An interlayer exciton in a magnetic field

The carriers' planes are d = 1 apart, so v = 1/√(r² + 1). In excitonic units the relative motion in the continuum plane has H = −½∇² + V, with V = −v + 0.0003125r² for equal masses and zero pseudomomentum in a field B = 0.05. Enclose E, the third level with angular momentum m = 0.

Bounds are rounded outwards (lower ones down, upper ones up), and coefficients so as to lower each tangent and raise the parabola. Gaps and percentages come from the printed numbers.

Near 0, v ≈ 1 − 0.5r², and far out v ≈ 1/r − 0.5/r³. Since V ≥ −1/r, the Coulomb level with two nodes, n = 5/2, gives E ≥ −1²/(2·2.5²) = −2/25. V is convex in 1/r, so it lies above its tangent at r = 5.8, 0.0266 − 1.079/r. Hence E ≥ 0.0266 − 1.079²/(2·2.5²) ≥ −0.0666. V is concave in r², so it lies below the parabola −0.1242 + 0.0005989r² that touches at r = 12. Its frequency is ω = √0.0011978, so E ≤ −0.1242 + 5ω ≤ 0.0489.

Some values, each from the unrounded v:
r | r·v | V | tangent | parabola
0.3 | 0.287 | −0.958 | −3.57 | −0.124
1 | 0.707 | −0.707 | −1.05 | −0.124
2 | 0.894 | −0.446 | −0.513 | −0.122
5 | 0.981 | −0.188 | −0.189 | −0.109
7 | 0.990 | −0.126 | −0.128 | −0.0949
10 | 0.995 | −0.0683 | −0.0813 | −0.0643
20 | 0.999 | 0.0751 | −0.0274 | 0.115
50 | 1.00 | 0.761 | 0.00502 | 1.37

Temple's E ≥ ⟨H⟩ − variance/(ρ − ⟨H⟩) needs a floor ρ under all but three levels of m = 0. The tangent at r = 8.6, with n = 7/2, gives 0.0677 − 1.378²/(2·3.5²) ≥ −0.0099, which is below E. Counting nodes in a staircase below V gives ρ = 0.0566.

Lehmann's and Ritz's bounds from (1 + αr)exp(−αr), with a geometric sequence of α chosen afresh in each row. The moments (uncertified) are Ritz's, and the variance is that of the mixture with the highest Temple bound. Gaps are relative to the last ⟨v⟩.
functions | first α | ratio | ⟨r⟩ | ⟨v⟩ | variance | lower | upper | gap/⟨v⟩ | seconds, given the α
3 | 0.33 | 1.3 | 11.5 | 0.124 | 0.0011 | −0.022 | −0.003 | 0.14 | 0.04
4 | 0.4 | 1.3 | 10.0 | 0.143 | 2.4e-4 | −0.0121 | −0.0085 | 0.026 | 0.05
5 | 0.3 | 1.2 | 10.3 | 0.137 | 2.5e-4 | −0.0110 | −0.0089 | 0.015 | 0.06
7 | 0.4 | 1.2 | 9.92 | 0.140 | 2.0e-5 | −0.00991 | −0.00970 | 0.0015 | 0.07
10 | 0.4 | 1.2 | 9.95 | 0.140 | 5.4e-6 | −0.009763 | −0.009741 | 1.6e-4 | 0.1
14 | 0.2 | 1.2 | 9.95 | 0.140 | 2.2e-7 | −0.0097512 | −0.0097489 | 1.6e-5 | 0.1
19 | 0.1 | 1.2 | 9.95 | 0.140 | 5.9e-9 | −0.009749275 | −0.009749199 | 5.4e-7 | 0.2

So −0.009749275 ≤ E ≤ −0.009749199. Half of the variance comes from r < 8.2 with three functions, and from r < 32 with 19. Relative to ⟨v⟩, the earlier lower bounds fall short of the best upper one by 50% (Coulomb) and 41% (tangent).

Varying B:
B | tangent | parabola | lower | upper
0.0175 | −0.0766 | −0.0043 | −0.04737 | −0.04736
0.035 | −0.0723 | 0.0227 | −0.02958 | −0.02957
0.05 | −0.0666 | 0.0489 | −0.00975 | −0.00974
0.07 | −0.0573 | 0.0865 | 0.02070 | 0.02071
0.14 | −0.0131 | 0.2274 | 0.14629 | 0.14633